LiH³⁺ at a bond length of 0.6 in a trap: finding a lower bound with a short, complete proof

An electron moves around two fixed nuclei on the z axis: A, of charge 3, at z = −0.3, and B, of charge 1, at z = 0.3. Its distances are a from A, b from B and r from the origin. A harmonic trap of frequency 15 is centred on the origin. E is the ground-state energy. In atomic units, without the constant Coulomb energy between A and B,
  H = −∇²/2 + V, with V = −3/a − 1/b + 225r²/2.
A large variational calculation gives a computed E, which guides the searches but is not used in the proofs. The task is to prove a lower bound without a basis set, and to find an upper bound.

Use the prolate spheroidal coordinates λ = 5(a + b)/3 and μ = 5(a − b)/3, and let p = λ² − μ², so that λ ≥ 1, −1 ≤ μ ≤ 1 and V = 81(−1 + λ² + μ²)/8 − 40λ/(3p) + 20μ/(3p). The lowest state is unique and has no nodes, so it is a function of λ and μ. With Δ = ∇²,
  |∇λ|² = 100(λ² − 1)/(9p), |∇μ|² = 100(1 − μ²)/(9p), ∇λ·∇μ = 0, Δλ = 200λ/(9p), Δμ = −200μ/(9p).

The local energy of φ = exp(−S) is
  W = Hφ/φ = V + ΔS/2 − |∇S|²/2.
For any state ψ of this form, integration by parts gives ⟨ψ|H − W|ψ⟩ = ∫|∇ψ − ψ∇φ/φ|²/2 ≥ 0, so E ≥ inf W (Barta's inequality). Here S must be finite inside the region. It may have cusps, but no kink across a surface, which would add a delta function to W. To be checked by hand, the proof must be short, so allow at most 25 terms in the numerator of W minus a constant, as one fraction in λ and μ. Limits are for ε → 0⁺. Proved bounds are rounded outwards.

A beam search adds simple terms to S one at a time, within that limit, with constants sized from the variational calculation. At each step it keeps up to three forms of S, judged by their gap to the computed E and the length of the numerator, and in all it tries about 120. The steps below retrace the winning form, and show in hindsight that all but the last fall short of the final bound. Each new term is compared with others that are picked afterwards, from those that do clearly worse, or from the best few of those that are too long for the search.

Start with S = αλ + βμ, for which
  W = −50α²(λ² − 1)/(9p) − 50β²(1 − μ²)/(9p) + 81(−1 + λ² + μ²)/8 + 20(5α − 6)λ/(9p) + 20(3 − 5β)μ/(9p).
A search over simple configurations finds one that bounds inf W from above.
  At λ = 1.25, μ = 0 (in the midplane), W is W₁ = −2α² − 32β²/9 + 80α/9 − 1909/384.
So inf W ≤ W₁ = 50857/10368 − 2(9α − 20)²/81 − 32β²/9. Whatever the coefficients, that is at most 5.

Some candidates for a term γf, with all the coefficients optimized (computed):
  f | terms in the numerator | best γ | inf W
  λμ | 9 | no gain (meaning under about 1% of what is left to gain)
  μ/λ² | 15 | −0.16 | 4.5
  λ² | 8 | 0.58 | 6.8
  μ²/(0.5 + μ²) | 27 | 0.14 | 5.0
The winning form has f = λ², for which Δf = 200(3λ² − 1)/(9p), so that S = αλ + βμ + γλ² and
  W = 100γ(λ² − 1)/(9p) − 50β²(1 − μ²)/(9p) + 81(−1 + λ² + μ²)/8 + 20(5α − 6)λ/(9p) + 20(3 − 5β)μ/(9p) + 200γλ²/(9p) − 50(α + 2γλ)²(λ² − 1)/(9p).
A search over simple configurations finds a few that bound inf W from above.
  At λ = 1.5, μ = 0 (in the midplane), W is W₁ = −250α²/81 − 500αγ/27 − 200β²/81 − 250γ²/9 + 200α/27 + 2300γ/81 + 1085/288.
  At λ = 1, μ = 0 (between A and B, in the midplane), W is W₂ = −50β²/9 + 100α/9 + 200γ/9 − 40/3.
So inf W ≤ 9W₁/14 + 5W₂/14 = −125α²/63 − 250αγ/21 − 25β²/7 − 125γ²/7 + 550α/63 + 550γ/21 − 3145/1344 = 29285/4032 − 5(5α + 15γ − 11)²/63 − 25β²/7. Whatever the coefficients, that is at most 7.3.

Some candidates for a term δf, with all the coefficients optimized (computed):
  f | terms in the numerator | best δ | inf W
  μ² | 9 | 0.22 | 8.08
  1/(3 + μ) | 29 | 2.6 | 7.46
  λμ² | 14 | 0.069 | 7.25
  μ/(0.5 + λ) | 25 | no gain
Another candidate within the limit, ln(0.5 + μ²), does better at this step. But the winning form has f = μ², for which Δf = 200(1 − 3μ²)/(9p), so that S = αλ + βμ + γλ² + δμ² and
  W = 100γ(λ² − 1)/(9p) + 100δ(1 − μ²)/(9p) + 81(−1 + λ² + μ²)/8 + 20(5α − 6)λ/(9p) + 20(3 − 5β)μ/(9p) + 200γλ²/(9p) − 200δμ²/(9p) − 50(α + 2γλ)²(λ² − 1)/(9p) − 50(1 − μ²)(β + 2δμ)²/(9p).
A search over simple configurations finds a few that bound inf W from above.
  At λ = 1 + ε, μ = −1 (at A), εW tends to C₁ = 50α/9 + 50β/9 + 100γ/9 − 100δ/9 − 10, which must not be negative.
  At λ = 1.5, μ = 0 (in the midplane), W is W₁ = −250α²/81 − 500αγ/27 − 200β²/81 − 250γ²/9 + 200α/27 + 2300γ/81 + 400δ/81 + 1085/288.
  At λ = 1, μ = 0 (between A and B, in the midplane), W is W₂ = −50β²/9 + 100α/9 + 200γ/9 + 100δ/9 − 40/3.
So inf W ≤ 9W₁/11 + 2W₂/11 + 6C₁/11 = −250α²/99 − 500αγ/33 − 100β²/33 − 250γ²/11 + 100α/9 + 100β/33 + 100γ/3 − 5065/1056 = 25925/3168 − 10(5α + 15γ − 11)²/99 − 25(2β − 1)²/33. Whatever the coefficients, that is at most 8.2.

Some candidates for a term ηf, with all the coefficients optimized (computed):
  f | terms in the numerator | best η | inf W
  ln(0.2 + λ²μ²) | 31 | 0.024 | 8.37
  μ⁴ | 12 | −0.089 | 9.12
  λμ | 14 | no gain
  μ⁴/λ² | 20 | −0.12 | 8.11
  μ⁴/λ | 20 | −0.14 | 8.67
  ln(2 − μ) | 19 | −1.1 | 8.34
The winning form has f = μ⁴, for which Δf = 400(3μ² − 5μ⁴)/(9p), so that S = αλ + βμ + γλ² + δμ² + ημ⁴.
The optimum has α ≈ 0.553, β ≈ 0.382, γ ≈ 0.601, δ ≈ 0.345 and η ≈ −0.0891. To leave room to round the coefficients, aim for E ≥ 9.1. No short proof of that is found, so settle for E ≥ 9.

Round the coefficients to fractions one at a time, optimizing the rest again. Repeat with larger denominators, and keep the shortest proof found. With S = 0.56λ + 0.39μ + 0.6λ² + 0.35μ² − 0.09μ⁴,
  p(V − 9) = −40λ/3 − 153λ²/8 + 81λ⁴/8 + 20μ/3 + 153μ²/8 − 81μ⁴/8
  pΔS/2 = −20/3 + 56λ/9 + 20λ² + 35/9 − 13μ/3 − 53μ²/3 + 10μ⁴
  p|∇S|²/2 = 50(0.56 + 1.2λ)²(λ² − 1)/9 + 50(1 − μ²)(0.39 + 0.7μ − 0.36μ³)²/9
The variables separate, as p(W − 9) = F + G with
  F = −1108/225 + 16λ/45 + 12839λ²/1800 − 112λ³/15 + 17λ⁴/8
  G = 35/9 + 7μ/3 + 35μ²/24 − μ⁴/8 − 50(1 − μ²)(0.39 + 0.7μ − 0.36μ³)²/9
Numerically, F is lowest near λ = 1.49, at −2.78, and G near μ = −0.94, at 2.89. As p > 0, it is enough to prove F ≥ −2.84 and G ≥ 2.84.
Clearing the denominators of F,
  N = 1800(2.84 + F) = −3752 + 640λ + 12839λ² − 13440λ³ + 3825λ⁴
Put λ = 1 + w, with w ≥ 0. Then
  N = 112 + 1298w − 4531w² + 1860w³ + 3825w⁴
Rounding each coefficient down gives N ≥ 2Q, where
  Q = 56 + 645w − 2270w² + 930w³ + 1910w⁴
    Its terms come closest to cancelling near w = 0.54, so try simple squares, including some that are small there, and choose among them by linear programming:
    = 17w(6 − 11w)² + 300w²(1 − 2w)² + 13(2 − 7w²)² + 4 + 33w + 38w² + 73w³ + 73w⁴
Clearing the denominators of G,
  M = 1800(G − 2.84) = 367 − 1260μ − 754μ² + 8268μ³ + 9715μ⁴ − 2808μ⁵ − 6336μ⁶ + 1296μ⁸
Put μ = 1 − 2v, with 0 ≤ v ≤ 1. Then
  M = 8488 − 38416v − 17968v² + 280768v³ − 138320v⁴ − 1016064v⁵ + 1916928v⁶ − 1327104v⁷ + 331776v⁸
    = 8v(1 − v)²(10 − 37v + 30v²)²(23 + 45v) + 8(1 − v²)(14 − 51v + 40v²)²(15 + 8v)/3 + 16v³(7 − 9v²)² + 647(1 − 3v + 2v²)² + v(1 − v)²(3 + 50v + 4108v² + 266v³ + 2848v⁴ + 7758v⁵) + 1 + 5v/3 + v² + v³ + 4v⁷/3 + 18v⁸
In the final forms, every term is a product of squares and of factors that are nonnegative in the allowed ranges, so W ≥ 9 everywhere, and E ≥ 9.

For an upper bound, try ψ = P exp(−S), with S = αλ and P a polynomial. With the parameters optimized (computed), a constant polynomial gives 10.775. Add up to three more terms, one at a time, for as long as each closes at least 5% of the gap to the computed E and leaves the working short.
For the first of them, 11 candidates are tried. The best, and a few of those that do clearly worse, would give:
  λ: 10.398
  μ³: 10.356
  λ²: 10.384
  μ: 9.944
Keep μ.
The other 10 are tried for the next term, and are listed in the same way:
  λ²μ²: 9.816
  (1 − μ²)(λ² − 1): 9.932
  λ³: 9.755
  λ²: 9.772
  λ: 9.745
Keep λ.
The other nine are tried for the next term, and are listed in the same way:
  λμ²: 9.596
  μ³: 9.743
  λ³: 9.609
  λμ: 9.580
Keep λμ.

Take S = 7λ/2 and P = 5 − 2μ − 9λ + 4λμ. By the variational principle E ≤ ⟨WP² + |∇P|²/2⟩/⟨P²⟩, where ⟨X⟩ is the mean of X with weight exp(−2S). Here
  W = V + ΔS/2 − |∇S|²/2 = 1225/(18p) − 81/8 + 230λ/(9p) + 20μ/(3p) − 1225λ²/(18p) + 81λ²/8 + 81μ²/8
  P² = 25 − 90λ − 20μ + 81λ² + 76λμ + 4μ² − 72λ²μ − 16λμ² + 16λ²μ²
  |∇P|²/2 = −50(77 + 16λ − 72μ − 97λ² + 20μ² + 72λ²μ − 16λμ²)/(9p)
The volume element is proportional to λ² − μ², with μ from −1 to 1 and λ from 1 to ∞. Every integrand is then a polynomial times exp(−kλ), and the integrals Aₙ of λⁿ exp(−kλ) obey Aₙ = A₀ + nAₙ₋₁/k.
With the exact means, ⟨P²⟩ ≈ 38.121 and ⟨WP² + |∇P|²/2⟩ ≈ 365.69, which proves E ≤ 9.593.

Together, 9 ≤ E ≤ 9.593, a window of 0.593.